A wire network of eight cells at flux 1/6 per square

1 · · ·
2 3 4 ·
5 6 7 8

Equal digits mark the unit squares of one cell, and thin wires follow the cells' outlines. With f = 1/6 flux quanta per square, bound the lowest eigenvalue λ of (−i d/ds − a)², where a is the vector potential along a wire and junctions are Kirchhoff. In a superconductor, λ sets the Little–Parks shift of Tc.

Bounds are rounded outwards (lower ones down, upper ones up). Percentages come from the printed bounds.

From the picture's lower left corner, the junctions are at A(0, 2), B(1, 2), C(2, 2), D(0, 1), E(1, 1), F(2, 1), G(3, 1), H(1, 0), I(2, 0), J(3, 0). A ring of length P whose flux is δ from an integer costs at least (2πδ/P)². Share out each wire's kinetic energy among rings:

cells enclosed | wires | P | flux | level | share | share×level ≥
1 | AB AB′ | 4 | 1/6 | π²/144 | 1/2 | 0.034
8 | GJ GJ′ | 4 | 1/6 | π²/144 | 1/2 | 0.034
3, 6 | BC BE CF EH FI HI | 6 | 1/3 | π²/81 | 1/2 | 0.060
1, 2, 5 | AB′ AD BE DH EH | 8 | 1/2 | π²/64 | 1/2 | 0.077
2, 3, 4 | AB AD BC CG DE EF FG | 8 | 1/2 | π²/64 | 1/2 | 0.077
4, 7, 8 | CF CG FI GJ′ IJ | 8 | 1/2 | π²/64 | 1/2 | 0.077
5, 6, 7 | DE DH EF FG GJ HI IJ | 8 | 1/2 | π²/64 | 1/2 | 0.077

No wire's shares may exceed 1 in all, and each wire collects share×level from every ring through it. The phase θ is for later.

wire | cells beside it | ℓ | θ = 2πf∫x dy | share used | cost per probability
AB | 1, 2 | 1 | 0 | 1 | 0.034 + 0.077 = 0.111
AB′ | 1 | 3 | −π/3 | 1 | 0.034 + 0.077 = 0.111
AD | 2 | 1 | 0 | 1 | 0.077 + 0.077 = 0.154
BC | 3 | 1 | 0 | 1 | 0.060 + 0.077 = 0.137
BE | 2, 3 | 1 | −π/3 | 1 | 0.060 + 0.077 = 0.137
CF | 3, 4 | 1 | −2π/3 | 1 | 0.060 + 0.077 = 0.137
CG | 4 | 2 | −π | 1 | 0.077 + 0.077 = 0.154
DE | 2, 5 | 1 | 0 | 1 | 0.077 + 0.077 = 0.154
DH | 5 | 2 | 0 | 1 | 0.077 + 0.077 = 0.154
EF | 3, 6 | 1 | 0 | 1 | 0.077 + 0.077 = 0.154
EH | 5, 6 | 1 | −π/3 | 1 | 0.060 + 0.077 = 0.137
FG | 4, 7 | 1 | 0 | 1 | 0.077 + 0.077 = 0.154
FI | 6, 7 | 1 | −2π/3 | 1 | 0.060 + 0.077 = 0.137
GJ | 7, 8 | 1 | −π | 1 | 0.034 + 0.077 = 0.111
GJ′ | 8 | 3 | −4π/3 | 1 | 0.034 + 0.077 = 0.111
HI | 6 | 1 | 0 | 1 | 0.060 + 0.077 = 0.137
IJ | 7 | 1 | 0 | 1 | 0.077 + 0.077 = 0.154

The cheapest wire bounds the whole, so λ ≥ 0.111, set by AB, AB′, GJ and GJ′. From above, London's trial state has constant modulus. If its phase winds (0, 0, 0, 0, 0, 0, 0, 0) times around the cells, its loop currents 2πj obey Kirchhoff's equations, with lengths as resistances and winding − flux as the source:

4j₁ − j₂ = −1/6
−j₁ + 4j₂ − j₃ − j₅ = −1/6
−j₂ + 4j₃ − j₄ − j₆ = −1/6
−j₃ + 4j₄ − j₇ = −1/6
−j₂ + 4j₅ − j₆ = −1/6
−j₃ − j₅ + 4j₆ − j₇ = −1/6
−j₄ − j₆ + 4j₇ − j₈ = −1/6
−j₇ + 4j₈ = −1/6

Thus j = (−55, −91, −100, −80, −80, −100, −91, −55)/774, and Σj×(right side) = 163/1161. Times 4π², over the total length 23, this gives λ ≤ 0.2410. The windings (0, 0, 0, 0, 0, 1, 0, 0) give the next-lowest value, 0.3571.

Solving on each wire gives an exact count. The levels below k² number Σ⌊kℓ/π⌋ plus the negative pivots of the Hermitian matrix with diagonal Σ cot kℓ and off-diagonals −Σexp(iθ)/sin kℓ.

Here every kℓ is below π, so only the pivots count.

k | pivots, A to J | count
0.4618 | 4.21, 4.23, 3.58, 2.83, 3.88, 4.73, 2.85, 1.53, 2.14, 0.00051 | 0
0.4619 | 4.20, 4.23, 3.58, 2.83, 3.88, 4.72, 2.84, 1.52, 2.14, −0.0027 | 1

The count gives 0.213259 ≤ λ ≤ 0.213352. The rings reach 52% of that upper bound, and London's exceeds it by 13%.

The three methods at this and other fields:

flux f | rings' bound, best shares | λ | London's bound | windings
1/12 | 0.0336 | 0.0593 to 0.0594 | 0.0603 | (0, 0, 0, 0, 0, 0, 0, 0)
1/6 | 0.111 | 0.213259 to 0.213352 | 0.241 | (0, 0, 0, 0, 0, 0, 0, 0)
1/4 | 0.180 | 0.330 to 0.331 | 0.437 | (0, 0, 0, 0, 0, 1, 0, 0)
1/3 | 0.148 | 0.403 to 0.404 | 0.521 | (0, 1, 0, 0, 0, 0, 1, 0)
5/12 | 0.225 | 0.452 to 0.453 | 0.589 | (0, 0, 1, 0, 1, 0, 1, 0)
1/2 | 0.308 | 0.482 to 0.483 | 0.568 | (0, 1, 0, 1, 0, 1, 0, 1)